Two-electron density-matrix bounds for hydroxyborane (H₂BOH), (6e, 6o)

The model geometry is planar Cs, with these bond lengths in Å: B–O 1.35; B–H1 1.20; B–H2 1.21; O–H3 0.96. Angles: H1–B–O 117°, H2–B–O 121°, H3–O–B 114°. Dihedral: H1–B–O–H3 180°. H is the Coulomb Hamiltonian of 6 electrons in the 6 natural orbitals of a ¹A′ CASSCF/cc-pVDZ solution, with 5 inner orbitals (5 a′) kept full. This finite model is defined by its integrals in double precision, and its lower bounds say nothing about the continuum.

Orbitals (Cs labels; main atomic weights):
1 (a′): σ(B–H); B 2s 32%, H1 1s 27%, H2 1s 23%
2 (a′): σ(B–H); B 2p 46%, H2 1s 28%
3 (a″): π(B–O); O 2p 86%, B 2p 13%
4 (a″): π*(B–O); B 2p 56%, O 2p 10%, non-valence 34%
5 (a′): σ*(B–H); B 2s 40%, H2 1s 26%, H1 1s 22%
6 (a′): σ*(B–H); B 2p 44%, H1 1s 25%

The determinant Φ with occupations |222000⟩ lies at −101.3321 hartree. E is H's lowest singlet eigenvalue, in millihartree (mEh) from there, and −E will be called the correlation energy. How closely does each positivity condition bound E, and what does it forbid?

Energy bounds are rounded outwards (lower ones down, upper ones up). The gaps and percentages that follow come from the printed numbers, and are rounded down where marked ≥.

⟨H⟩ is linear in the one- and two-electron density matrices (the moments), so its minimum under conditions that every state obeys is a lower bound, here certified in interval arithmetic. The minimizing moments are called the optimum. With annihilators a, occupations n = a†a and their total N, ⟨B†B⟩ ≥ 0 for any linear combination B of monomials aa (D), a†a† (Q) or a†a (G). For aaa (T1) or a†aa (T2), the three-electron terms cancel in ⟨B†B + BB†⟩ ≥ 0. The moments are spin-invariant, and obey the sum rules ⟨X(N − 6)⟩ = ⟨XS_z⟩ = 0 for X = 1 or a†a. So the 6 electrons form 6 singlet and 9 triplet pairs, as do the 6 holes. The 204 distinct moments fill blocks of these sizes.
operators | A′ | A″
D, Q, spin 0 | 13 | 8
D, Q, spin 1 | 7 | 8
G, spin 0 | 20 | 16
G, spin 1 | 20 | 16
T1, spin 1/2 | 36 | 34
T1, spin 3/2 | 8 | 12
T2, spin 1/2 | 112 | 104
T2, spin 3/2 | 44 | 46

H couples Φ by V = 158 mEh to a function with occupations |220200⟩ that lies Δ = 1550 above it, so those two alone reach about Δ/2 − √(V² + Δ²/4) = −16. Full CI (95 ¹A′ functions) gives a state Ψ with the leading weights |222000⟩ 0.973, |220200⟩ 0.0099, |112011⟩ 0.0072, |022020⟩ 0.0029, |202002⟩ 0.0029, |202020⟩ 0.0028 and occupations 1.985, 1.981, 1.980, 0.020, 0.019, 0.015. Ψ proves E ≤ −44.1823 and is numerically exact, so a lower bound's gap to that is its own slack. Among cheaper upper bounds, CISD (31 functions) gives −43.40, CISDT (64 functions) gives −43.43 and CISDTQ (89 functions) gives −44.1784.

In the ladder, Pauli caps each spin orbital at one electron. An eigenvalue is the least value of a condition's mean square over B with coefficients of norm 1, and the last column has those below −10⁻⁵ of the next two conditions, at each optimum.
conditions | E ≥ | gap | gap over −E | seconds | eigenvalues
D | −1680 | 1635.8177 | 3702% | 0.05 | Q −2.0, G −6.0
D+Pauli | −1242 | 1197.8177 | 2711% | 0.05 | Q −1.0, G −1.7
DQ | −80.2 | 36.0177 | 82% | 0.08 | G −0.14, T1 −0.038
DG | −45.918 | 1.7357 | 3.9% | 0.1 | Q −0.012, T1 −0.0095
DQG | −45.308 | 1.1257 | 2.5% | 0.2 | T1 −0.0015, T2 −0.0029
DQG+T1 | −44.2702 | 0.0879 | 0.20% | 0.3 | T2 −0.00013
DQG+T2 | −44.1857 | 0.0034 | 0.0077% | 0.9 | –
DQG+T1+T2 | −44.1854 | 0.0031 | 0.0070% | 1.1 | –

D alone lets orbital 1 [σ(B–H)] hold 2.98 electrons, and Pauli closes 27% of the D gap.

The D+Pauli optimum violates Q, for example on orbital 3 [π(B–O)]. For B = a†₃↑a†₃↓, B†B = (1−n₃↑)(1−n₃↓) = 1 − n₃↑ − n₃↓ + n₃↑n₃↓ has the mean 0.010 in Ψ, but −0.889 in that optimum. In all, Q closes 97% of the D+Pauli gap. Imposing this inequality alone gives E ≥ −873, or 32% of the gain from Q.

The DQ optimum violates G, for example on orbital 4 [π*(B–O)]. For B = a†₄↑a₄↓, B†B = (1−n₄↑)n₄↓ = n₄↓ − n₄↑n₄↓ has the rounded mean 0.000 in Ψ, but −0.012 in that optimum. In all, G closes 97% of the DQ gap. Imposing this inequality alone gives E ≥ −72.0, or 24% of the gain from G.

The DG optimum violates Q, for example on orbitals 2 [σ(B–H)] and 5, 6 [σ*(B–H)]. Take B₁ = a†₆↑a†₆↓, B₂ = a†₅↑a†₅↓ and B₃ = a†₂↑a†₂↓.
rounded mean of | Ψ | DG
B₁†B₁ = (1−n₆↑)(1−n₆↓) = 1 − n₆↑ − n₆↓ + n₆↑n₆↓ | 0.989 | 0.989
B₂†B₂ = (1−n₅↑)(1−n₅↓) = 1 − n₅↑ − n₅↓ + n₅↑n₅↓ | 0.987 | 0.989
B₃†B₃ = (1−n₂↑)(1−n₂↓) = 1 − n₂↑ − n₂↓ + n₂↑n₂↓ | 0.006 | 0.003
B₁†B₂ = a₆↓a₆↑a†₅↑a†₅↓ = a†₅↑a†₅↓a₆↓a₆↑ | 0.004 | 0.006
B₁†B₃ = a₆↓a₆↑a†₂↑a†₂↓ = a†₂↑a†₂↓a₆↓a₆↑ | −0.054 | −0.065
B₂†B₃ = a₅↓a₅↑a†₂↑a†₂↓ = a†₂↑a†₂↓a₅↓a₅↑ | −0.053 | −0.055
For B = B₁ + B₂ + 12B₃, the last column gives ⟨B†B⟩ = 0.989 + 0.989 + 144×0.003 + 2×0.006 − 24×0.065 − 24×0.055 = −0.458, against 0.280 in Ψ. In all, Q closes 35% of the DG gap. Imposing this 3×3 block alone gives E ≥ −45.769, or 24% of the gain from Q. All of Q on these 3 orbitals gives E ≥ −45.754, or 27% of that gain.

The DQG optimum violates T1, for example on orbitals 1, 2 [σ(B–H)] and 5, 6 [σ*(B–H)]. Take B₁ = a₆↑a₁↓a₁↑ and B₂ = a₅↑a₂↓a₁↑ (braces are anticommutators).
rounded mean of | Ψ | DQG
{B₁†, B₁} = n₁↑n₁↓n₆↑ + (1−n₁↑)(1−n₁↓)(1−n₆↑) = 1 − n₁↑ − n₁↓ − n₆↑ + n₁↑n₁↓ + n₁↑n₆↑ + n₁↓n₆↑ | 0.0059 | 0.0080
{B₂†, B₂} = n₁↑n₂↓n₅↑ + (1−n₁↑)(1−n₂↓)(1−n₅↑) | 0.0028 | 0.0016
{B₁†, B₂} = [n₁↑ + (1−n₁↑)]a†₁↓a†₆↑a₅↑a₂↓ = a†₁↓a†₆↑a₅↑a₂↓ | 0.0041 | 0.0044
For B = B₁ − 2B₂, the last column gives ⟨B†B + BB†⟩ = 0.0080 + 4×0.0016 − 4×0.0044 = −0.0032, against 0.0007 in Ψ. In all, T1 closes 92% of the DQG gap. Imposing this 2×2 block alone gives E ≥ −45.211, or 9.3% of the gain from T1. All of T1 on these 4 orbitals gives E ≥ −44.786, or 50% of that gain.

The DQG optimum violates T2, for example on orbitals 1 [σ(B–H)], 3 [π(B–O)], 4 [π*(B–O)] and 5 [σ*(B–H)]. Take B₁ = a†₅↓a₄↑a₁↑ and B₂ = a†₄↓a₄↑a₃↑.
rounded mean of | Ψ | DQG
{B₁†, B₁} = n₁↑n₄↑(1−n₅↓) + (1−n₁↑)(1−n₄↑)n₅↓ = n₅↓ + n₁↑n₄↑ − n₁↑n₅↓ − n₄↑n₅↓ | 0.0143 | 0.0125
{B₂†, B₂} = n₃↑n₄↑(1−n₄↓) + (1−n₃↑)(1−n₄↑)n₄↓ | 0.0001 | 0.0000
{B₁†, B₂} = −[n₄↑ + (1−n₄↑)]a†₁↑a†₄↓a₅↓a₃↑ = −a†₁↑a†₄↓a₅↓a₃↑ | −0.0009 | −0.0032
In the last column B₂ has a mean square of about zero, which by Cauchy–Schwarz leaves no room for such a cross term. For B = B₁ + 3B₂, ⟨B†B + BB†⟩ = 0.0125 + 9×0.0000 − 6×0.0032 = −0.0067, against 0.0098 in Ψ. In all, T2 closes 99.7% of the DQG gap. Imposing this 2×2 block alone gives E ≥ −44.976, or 30% of the gain from T2. All of T2 on these 4 orbitals gives E ≥ −44.770, or 48% of that gain.

The DQG+T1 optimum violates T2, for example on orbitals 1 [σ(B–H)], 3 [π(B–O)], 4 [π*(B–O)] and 5 [σ*(B–H)]. Take B₁ = a†₅↓a₄↑a₁↓ and B₂ = a†₄↓a₄↑a₃↓.
rounded mean of | Ψ | DQG+T1
{B₁†, B₁} = n₁↓n₄↑(1−n₅↓) + (1−n₁↓)(1−n₄↑)n₅↓ = n₅↓ + n₁↓n₄↑ − n₁↓n₅↓ − n₄↑n₅↓ | 0.015219 | 0.015185
{B₂†, B₂} = n₃↓n₄↑(1−n₄↓) + (1−n₃↓)(1−n₄↑)n₄↓ | 0.000057 | 0.000056
{B₁†, B₂} = −[n₄↑ + (1−n₄↑)]a†₁↓a†₄↓a₅↓a₃↓ = −a†₁↓a†₄↓a₅↓a₃↓ | −0.000820 | −0.000960
In the last column the cross term's size exceeds the Cauchy–Schwarz limit √(0.015185×0.000056) = 0.000922. For B = B₁ + 14B₂, ⟨B†B + BB†⟩ = 0.015185 + 196×0.000056 − 28×0.000960 = −0.000719, against 0.003431 in Ψ. In all, T2 closes 96% of the DQG+T1 gap. Imposing this 2×2 block alone gives E ≥ −44.2700, or 0.2% of the gain from T2. All of T2 on these 4 orbitals gives E ≥ −44.2635, or 7.9% of that gain.

The optima's moments, here and above, are uncertified. In this selection, n with no arrow counts both spins, and S is an orbital's spin.
rounded mean of | Ψ | DQG+T1+T2 | DQG+T1 | DQG | DQ
n₁ | 1.985 | 1.985 | 1.985 | 1.984 | 1.975
n₂ | 1.981 | 1.981 | 1.981 | 1.982 | 1.975
n₃ | 1.980 | 1.980 | 1.980 | 1.979 | 1.975
n₄ | 0.020 | 0.020 | 0.020 | 0.021 | 0.025
n₅ | 0.019 | 0.019 | 0.019 | 0.018 | 0.025
n₆ | 0.015 | 0.015 | 0.015 | 0.016 | 0.025
a†₄↑a†₄↓a₃↓a₃↑ | −0.100 | −0.100 | −0.100 | −0.100 | −0.155
a†₅↑a†₅↓a₁↓a₁↑ | −0.054 | −0.054 | −0.054 | −0.062 | −0.114
a†₆↑a†₆↓a₂↓a₂↑ | −0.054 | −0.054 | −0.054 | −0.061 | −0.116
S₅·S₆ | −0.005 | −0.005 | −0.005 | −0.004 | −0.005

So −44.1854 ≤ E ≤ −44.1823. CISD provably holds at least 43.40/45.308 ≥ 95.7% of the correlation energy by DQG, and 43.40/44.1854 ≥ 98.2% by DQG+T1+T2.